The occupation of π₇ in adenine from energy bounds alone

Adenine, C₅H₅N₅, has the SMILES Nc1ncnc2[nH]cnc12, whose order numbers its heavy atoms. It is held planar, with these (y, z) in Å: N1 (1.88, −1.70), C2 (0.63, −1.17), N3 (−0.43, −2.00), C4 (−1.66, −1.46), N5 (−2.01, −0.17), C6 (−0.93, 0.62), N7 (−0.88, 2.00), C8 (0.46, 2.34), N9 (1.26, 1.31), C10 (0.41, 0.22), H on N1 (1.98, −2.71), H on N1 (2.69, −1.10). The other hydrogens lie on the outer bisectors, with C–H = 1.09 Å and N–H = 1.01 Å. Ĥ is the Coulomb Hamiltonian of 10 of its 12 valence π electrons (60 electrons in all are frozen) in 8 orbitals: π₂² π₃² π₄² π₅² π₆² of Hartree–Fock (RHF) in 6-31G, and the lowest 3 of the 4 virtual π combinations closest to the STO-3G space. Its rounded integrals define a finite-basis problem, not the continuum one. Energies are in mEh, with totals counted from E(RHF) = −464.291 Eh. The Fock levels are π₂ −563 (21% on C2), π₃ −502 (29% on N5), π₄ −426, π₅ −377 (36% on N3), π₆ −315, π₇ 178 (27% on C2), π₈ 210 (32% on C6) and π₉ 275 (32% on C8). Percentages are uncertified weights of orbitals on atoms and, below, of vectors in excitations i → a of the RHF determinant (only the largest are listed).

ψ is the lowest of 1176 ¹A′ states (in Cs), and A is the occupation of π₇, the number of electrons in that orbital. Operators are projected on these states. Enclose ⟨A⟩ in ψ from the concavity of the lowest energy of Ĥ + λA, using a sharp floor under the second level and these trial states, found anew at each λ in fixed orbitals: Ritz vectors in the Hartree–Fock determinant's Krylov spaces. Bounds are rounded outwards. Widths are taken from the printed bounds; other table entries, intermediate steps and diagnostics use unrounded values.

As exceptions, the worked example's bounds on ⟨A⟩, its δ, each λ* and ratios quoted in the text come from the printed numbers. The Ritz bound U is rounded up, and Temple's L down.

The RHF value is 0. A's spectrum lies between A₋ = 0 and A₊ = 2. With ψ as a trial state, the lowest ¹A′ level of Ĥ + λA obeys E₀(λ) ≤ E₀(0) + λ⟨A⟩. So ⟨A⟩ is enclosed by a Ritz bound U ≥ E₀(0) and Temple's L = E − σ²/(β − E) ≤ E₀(±λ), where E and σ are a trial state's mean energy and spread. β is the second level (at λ = 0, 47% π₆ → π₈) rounded down, and is proved by an untimed Cholesky factorization after lifting the lowest state. λ is in mEh.

Krylov 6 (6 functions) has U = −57.615. At λ = 50, L = −55.1043 − 6.4235²/(242 + 55.1043) ≈ −55.244, so ⟨A⟩ ≥ (−55.244 + 57.615)/50 ≈ 0.047. At λ = −50, L = −60.7196 − 8.5998²/(192 + 60.7196) ≈ −61.013, so ⟨A⟩ ≤ (−57.615 + 61.013)/50 ≈ 0.068.
λ | E | σ | β | L | ⟨A⟩
−200 | −78.267 | 28.5 | 49 | −84.653 | ≤ 0.136
−100 | −64.710 | 11.4 | 149 | −65.323 | ≤ 0.078
−50 | −60.720 | 8.60 | 192 | −61.013 | ≤ 0.068
−20 | −58.773 | 7.62 | 213 | −58.987 | ≤ 0.069
−10 | −58.182 | 7.37 | 218 | −58.379 | ≤ 0.077
0 | −57.616 | 7.15 | 223 | −57.799 | –
10 | −57.073 | 6.96 | 228 | −57.243 | ≥ 0.037
20 | −56.552 | 6.80 | 232 | −56.712 | ≥ 0.045
50 | −55.104 | 6.42 | 242 | −55.244 | ≥ 0.047
100 | −53.014 | 6.06 | 253 | −53.134 | ≥ 0.044
200 | −49.702 | 5.79 | 264 | −49.809 | ≥ 0.039

Summed over excited states, the uncertified curvature −E₀″(0) is χ = 2×0.0446²/360 (40% π₆ → π₉) + 2×0.0770²/456 (61% π₃ → π₇) + 2×0.0716²/499 (21% π₆² → π₇²) + 2×0.103²/589 (13% π₆² → π₇²) + … ≈ 0.000238. If the uncertainty δ = U − L(0) = 0.184 and χ stayed constant, ±λ would give a width of 2δ/λ + χλ, which is least, 0.019, at λ* = √(0.368/0.000238) ≈ 39. Of the actual 0.021, rounding aside, about 59% comes from curvature, 32% from the errors of L and the rest from the error of U. Upper bounds E cannot replace L: doing so at λ = ±1 would claim [0.05532, 0.05555], and miss the true 0.05572.

For each trial space, trying round λ in a range set by λ*, the excitation gap and A's spread, and with the width in units of 0.0557, the distance from RHF's 0 to the uncertified true 0.0557:
trial | dimension | ms each | δ | λ* | best λ tried | lower | upper | width
RHF | 1 | <0.1 | 220 | 1400 | 2000, −100 | A₋ | A₊ | 36
Krylov 2 | 2 | 2 | 25 | 460 | 1000, −100 | A₋ | 0.45 | 8.1
Krylov 4 | 4 | 3 | 1.6 | 120 | 100, −50 | 0.034 | 0.109 | 1.3
Krylov 6 | 6 | 5 | 0.18 | 39 | ±50 | 0.047 | 0.068 | 0.38
Krylov 8 | 8 | 6 | 0.021 | 13 | ±10 | 0.0526 | 0.0592 | 0.12
Krylov 12 | 12 | 9 | 0.00021 | 1.3 | ±1 | 0.05539 | 0.05606 | 0.012

From Krylov 6 to Krylov 12, δ shrinks 860-fold and the width 31-fold. The largest changes of occupation from RHF are π₅ −0.036, π₆ −0.051, π₇ +0.056, π₈ +0.045 and π₉ +0.044 (uncertified).